The one-dimensional soft-Coulomb model of [He–H–He]⁺

Four electrons on a continuous line repel by w(r) = 1/√(r² + 1), in atomic units. Fixed nuclei of charges 2, 1 and 2 at x = −1.5, 0 and 1.5 attract each with v(x) = −2/√((x + 1.5)² + 1) − 1/√(x² + 1) − 2/√((x − 1.5)² + 1). E is the lowest triplet. Nuclear repulsion is not included.

Bounds, including those on v, orbital energies and Onsager's cost, are rounded outwards (lower ones down, upper ones up). Gaps and the percentage recovered come from the printed numbers.

Cutting the line at ±12 with Neumann conditions can only lower E, and v ≥ −0.421 outside. With one, two, three or four electrons out there, their repulsion dropped and the rest bounded as below, the energy is at least −7.014 − 0.421 = −7.435, −5.441 − 2 × 0.421 = −6.283, −3.045 − 3 × 0.421 = −4.308 or −4 × 0.421 = −1.684. So a lower bound for |x| < 12 holds on the whole line, up to −7.435.

At the nuclei, v(0) = −2/√3.25 − 1 − 2/√3.25 = −3.219 and v(1.5) = −2/√10 − 1/√3.25 − 2 = −3.187. Inside the cuts, orbitals 1 to 5 have energies of at least −3.045, −2.575, −1.949, −1.424, −1.074. Dropping w gives E ≥ −2 × 3.045 − 2.575 − 1.949 = −10.614.

Onsager: w is positive definite, so the four electrons with countercharges 1.2, 0.9 and 1.2 at −1.5, 0 and 1.5 have energy ≥ 0, self-terms included. In place of their repulsion, v becomes −0.8/√((x + 1.5)² + 1) − 0.1/√(x² + 1) − 0.8/√((x − 1.5)² + 1), at a cost of ½(4 + 1.2² + 0.9² + 1.2²)w(0) + 2.16w(1.5) + 1.44w(3) ≤ 5.499. The new levels inside the cuts give E ≥ −2 × 0.943 − 0.686 − 0.383 − 5.499 = −8.454, recovering 73% of w's effect (about 2.96).

A preliminary trial state gives E ≤ −7.64. Bazley's inequality w ≥ P[P(w + c)⁻¹P]⁻¹P − c holds for any projection P and shift c > 0. If P keeps the orbital products with energy under the cutoff −7.64 + 6c, all others stay at or above −7.64, and a finite matrix gives the bound. Projected singly, the pairs in the orbitals (1,1,2,3), even or odd under exchange, would trade means for harmonic means:
pair | number | ⟨w⟩ | 1/⟨1/(w + 0.1)⟩ − 0.1
(1,1) even | 1 | 0.696 | 0.626
(1,2) odd | 1.5 | 0.595 − 0.143 ≈ 0.452 | 0.413
(1,2) even | 0.5 | 0.595 + 0.143 ≈ 0.738 | 0.677
(1,3) odd | 1.5 | 0.532 − 0.061 ≈ 0.471 | 0.428
(1,3) even | 0.5 | 0.532 + 0.061 ≈ 0.593 | 0.474
(2,3) odd | 1 | 0.524 − 0.111 ≈ 0.413 | 0.343
First order is about −10.614 + 0.696 + 1.5 × 0.452 + 0.5 × 0.738 + 1.5 × 0.471 + 0.5 × 0.593 + 0.413 ≈ −7.455. The cutoff −7.04 keeps 195 triplets and gives −7.661. The best trial state's main configurations in the first eight orbitals have these uncertified weights.
orbitals | energy | in that matrix's lowest state | in the best trial state
(1,1,2,3) | −2 × 3.045 − 2.575 − 1.949 = −10.614 | 0.7878 | 0.7819
(1,1,2,5) | −2 × 3.045 − 2.575 − 1.074 = −9.739 | 0.1272 | 0.1299
(1,1,3,4) | −2 × 3.045 − 1.949 − 1.424 = −9.463 | 0.0575 | 0.0593
(1,2,2,4) | −3.045 − 2 × 2.575 − 1.424 = −9.619 | 0.0092 | 0.0093
(1,2,3,3) | −3.045 − 2.575 − 2 × 1.949 = −9.518 | 0.0085 | 0.0086
(1,2,3,5) | −3.045 − 2.575 − 1.949 − 1.074 = −8.643 | 0.0037 | 0.0039
(1,1,4,5) | −2 × 3.045 − 1.424 − 1.074 = −8.588 | 0.0028 | 0.0030
all others | – | 0.0033 | 0.0041

Rayleigh–Ritz with walls at ±12 gives upper bounds, and gaps are relative to w's effect, 2.96.
c | cutoff | Neumann states | lower | upper | gap | time
0.1 | −7.04 | 195 | −7.661 | −7.647 | 0.47% | 90 ms
0.3 | −5.84 | 626 | −7.6537 | −7.6491 | 0.16% | 0.31 s
So −7.6537 ≤ E ≤ −7.6491. The trial state has ⟨Σw⟩ ≈ 2.74 and largest natural occupations 1.982, 1.008, 0.989, 0.016, with 1.437, 1.126 and 1.437 electrons nearest to x = −1.5, 0 and 1.5.

Moving the three nuclei gives:
spacings | nuclear repulsion | that plus E
0.5, 0.5 | 4w(0.5) + 4w(1) = 6.4061 | [−2.6060, −2.5988]
1, 1 | 4w(1) + 4w(2) = 4.6173 | [−3.7108, −3.7050]
1.5, 1.5 | 4w(1.5) + 4w(3) = 3.48371 | [−4.1700, −4.1653]
2, 2 | 4w(2) + 4w(4) = 2.7590 | [−4.3440, −4.3379]
3, 3 | 4w(3) + 4w(6) = 1.9225 | [−4.4220, −4.4148]
The total falls at each step outwards.